The magnetization curve of the spin-½ Heisenberg AB₃ chain

Each cell n ∈ ℤ has spins aₙ, bₙ, cₙ and dₙ of length ½ (ħ = 1), and

H = H₀ − h Sᶻ_total, with H₀ = Σₙ [aₙ·bₙ + aₙ·cₙ + aₙ·dₙ + bₙ·aₙ₊₁ + cₙ·aₙ₊₁ + dₙ·aₙ₊₁].

Bound M, the ground state's Sᶻ per cell, for h ≥ 0.

Bounds on energies, M and h are rounded outwards (lower ones down, upper ones up). Widths come from the printed bounds.

Let e(h) be the ground-state energy per cell. At h = 2.4, the translates of

K = a₁·b₁ + a₁·c₁ + a₁·d₁ + b₁·a₂ + c₁·a₂ + d₁·a₂ − 1.2 aᶻ₁ − 1.2 aᶻ₂ − 2.4 bᶻ₁ − 2.4 cᶻ₁ − 2.4 dᶻ₁

add up to H. The lowest sectors of K begin at −1.477 for total Sᶻ = −½ (10 states), −4.4473 for ½ (10), −4.241 for 3/2 (5) and −3.3 for 5/2 (1). The lowest is a root of 100λ³ + 560λ² + 373λ − 621. So e(2.4) ≥ −4.448.

Below, L ≤ e comes in the same way from clusters of up to ten spins, with the best added operator that cancels between translates. These are separate certificates, which are not printed, and L(2.4) = −4.3723 improves on the bound from K. A matrix-product state with ⟨H₀⟩ ≤ ε and magnetization m (both rounded safely) gives e ≤ U = ε − hm, rounded up. Reversing all spins shows that M ≥ 0 for h > 0. A ground state at h is a trial state at h′, so (h′ − h)M ≤ U(h) − L(h′), and the best h′ on each side gives the last column. A cluster certificate proves M = 2 for h > 4.001.

h | ε | m | U | L | proved M
0 | −1.9672 | 1 | −1.9672 | −1.986 | within ±1.01
0.4 | −1.9672 | 1 | −2.3672 | −2.3746 | 0.953 to 1.003
0.8 | −1.9672 | 1 | −2.7672 | −2.7734 | 0.981 to 1.004
1.2 | −1.9672 | 1 | −3.1672 | −3.1729 | 0.990 to 1.005
1.6 | −1.9672 | 1 | −3.5672 | −3.572 | 0.993 to 1.007
2 | −1.9672 | 1 | −3.9672 | −3.9718 | 0.995 to 1.012
2.4 | −1.9672 | 1 | −4.3672 | −4.3723 | 0.996 to 1.024
2.8 | −1.9672 | 1 | −4.7672 | −4.7766 | 0.99 to 1.29
3.2 | −0.9789 | 1.333 | −5.2445 | −5.283 | 1.16 to 1.51
3.6 | −0.2463 | 1.5483 | −5.8201 | −5.845 | 1.34 to 1.70
4 | 1.50001 | 2 | −6.49999 | −6.50001 | 1.63 to 2
4.4 | 1.5 | 2 | −7.3 | −7.3 | 2

The trial energy −1.9672 − h exceeds L(0.4) by at most 0.0074 and L(2.8) by at most 0.0094, so 1 − 0.0074/(h − 0.4) ≤ M ≤ 1 + 0.0094/(2.8 − h) in between. For 0.7 ≤ h ≤ 2.1, this keeps M within 0.975 to 1.014, where 1 is 1/2 of saturation. The trial state at h = 0 has, averaged over n, ⟨aᶻₙ⟩ = −0.357, ⟨bᶻₙ⟩ = 0.453, ⟨cᶻₙ⟩ = 0.453, ⟨dᶻₙ⟩ = 0.453, ⟨aₙ·bₙ⟩ = −0.328, ⟨aₙ·cₙ⟩ = −0.328, ⟨aₙ·dₙ⟩ = −0.328, ⟨bₙ·aₙ₊₁⟩ = −0.328, ⟨cₙ·aₙ₊₁⟩ = −0.328 and ⟨dₙ·aₙ₊₁⟩ = −0.328.

At h = 1.6, the rows 0.4 and 2.4 give (−2.3746 + 3.5672)/1.2 ≤ M ≤ (−3.5672 + 4.3723)/0.8. That interval depends on the cluster (a run of sites in the order a₁, b₁, c₁, d₁, a₂, …) as follows.

best of up to three clusters of each length, by the sum of both L | L(0.4) | L(2.4) | M(1.6) | width, as a part of saturation | time
a₁…a₂ | −2.781 | −4.448 | 0.65 to 1.11 | 23% | 0.06 s
a₁…b₂ | −2.687 | −4.435 | 0.73 to 1.09 | 18% | 0.09 s
a₁…c₂ | −2.581 | −4.419 | 0.82 to 1.07 | 13% | 0.2 s
a₁…d₂ | −2.40001 | −4.40001 | 0.972 to 1.042 | 3.5% | 0.3 s
a₁…a₃ | −2.383 | −4.3731 | 0.986 to 1.008 | 1.1% | 1 s
first table (up to 10 spins) | −2.3746 | −4.3723 | 0.993 to 1.007 | 0.70% | 9 s

The rounded table can't prove an exactly flat plateau, but it limits how wide one can be. A state of magnetization M has ⟨H₀⟩ ≥ L + hM for every row of the first table. To be a ground state it must lie at or below every trial energy, which is possible only between the fields listed here for chosen values of M.

M | ⟨H₀⟩ ≥ | lowest h | highest h
0 | −1.986 | 0 | (−1.9672 + 1.986)/1 ≤ 0.02
1 | −1.9718 | 0 | (−0.9789 + 1.9718)/(1.333 − 1) ≤ 2.99